Euler–Rayleigh sums for a confined well in three dimensions

(a) A particle in three dimensions is kept in r < 1, with ψ = 0 at r = 1. It has H = p² − λv, with ħ = 1 and v = 1/r + 2. Enclose the coupling λ₁ above which it has a negative level with angular momentum ℓ = 2. Also bound the next such coupling λ₂ with the same symmetry.
(b) As in (a), with ℓ = 3.

Bounds are rounded outwards (lower ones down, upper ones up). Gaps and percentages come from the rounded numbers as printed.

(a) Writing ψ = r²Yf(r), with Y a spherical harmonic, makes f a radial function in 7 dimensions, with ∇²f = f″ + 6f′/r and weight r⁶. The wall sets f(1) = 0. The regular solution of −∇²f = λvf is Σ(−λ)ᵏfₖ, with f₀ = 1, and each rⁿ in vfₖ puts rⁿ⁺²/((n + 2)(n + 7)) into fₖ₊₁. With cₖ = fₖ(1), Σ(−λ)ᵏcₖ is entire of order ½ and equals Π(1 − λ/λⱼ). Newton's identities give sₖ = Σλⱼ⁻ᵏ, and sₖ^(−1/k) < λ₁ < sₖ₋₁/sₖ.

Order 1:
  f₁ = r/6 + r²/7
  c₁ = 1/6 + 1/7 = 13/42
  s₁ = c₁ = 13/42
so λ₁ ≥ 3.23.

Order 2:
  f₂ = r²/84 + 5r³/252 + r⁴/126
  c₂ = 1/84 + 5/252 + 1/126 = 5/126
  s₂ = c₁s₁ − 2c₂ = 169/1764 − 5/63 = 29/1764
so λ₁ ≥ 7.7 and λ₁ ≤ 18.9.

Order 3:
  f₃ = r³/2016 + 11r⁴/9072 + r⁵/1050 + r⁶/4158
  c₃ = 1/2016 + 11/9072 + 1/1050 + 1/4158 = 14477/4989600
  s₃ = c₁s₂ − c₂s₁ + 3c₃ = 377/74088 − 65/5292 + 14477/1663200 = 123073/81496800
so λ₁ ≥ 8.71 and λ₁ ≤ 10.89.

So 8.71 ≤ λ₁ ≤ 10.89, a gap of 24% of λ₁ itself. Numerically (uncertified) λ₁ ≈ 9.047. On the same scale the lower bounds 3.23, 7.70 and 8.71 miss it by 64%, 15% and 3.7%, and the upper bounds 18.90 and 10.89 by 109% and 20%.

Removing the first term from s₂, which works best, gives λ₂ ≥ (29/1764 − 1/10.89²)^(−1/2) ≥ 11.1, against about 20.1 (uncertified).

(b) Writing ψ = r³Yf(r), with Y a spherical harmonic, makes f a radial function in 9 dimensions, with ∇²f = f″ + 8f′/r and weight r⁸. The regular solution of −∇²f = λvf is Σ(−λ)ᵏfₖ, with f₀ = 1, and each rⁿ in vfₖ puts rⁿ⁺²/((n + 2)(n + 9)) into fₖ₊₁.

Order 1:
  f₁ = r/8 + r²/9
  c₁ = 1/8 + 1/9 = 17/72
  s₁ = c₁ = 17/72
so λ₁ ≥ 4.23.

Order 2:
  f₂ = r²/144 + 13r³/1080 + r⁴/198
  c₂ = 1/144 + 13/1080 + 1/198 = 571/23760
  s₂ = c₁s₁ − 2c₂ = 289/5184 − 571/11880 = 2191/285120
so λ₁ ≥ 11.4 and λ₁ ≤ 30.8.

Order 3:
  f₃ = r³/4320 + 7r⁴/11880 + 173r⁵/356400 + r⁶/7722
  c₃ = 1/4320 + 7/11880 + 173/356400 + 1/7722 = 13303/9266400
  s₃ = c₁s₂ − c₂s₁ + 3c₃ = 37247/20528640 − 9707/1710720 + 13303/3088800 = 596491/1334361600
so λ₁ ≥ 13.07 and λ₁ ≤ 17.2.

So 13.07 ≤ λ₁ ≤ 17.20, a gap of 30% of λ₁ itself. Numerically (uncertified) λ₁ ≈ 13.778. On the same scale the lower bounds 4.23, 11.40 and 13.07 miss it by 69%, 17% and 5.1%, and the upper bounds 30.80 and 17.20 by 124% and 25%.

Removing the first term from s₃, which works best, gives λ₂ ≥ (596491/1334361600 − 1/17.2³)^(−1/3) ≥ 15.8, against about 27.7 (uncertified).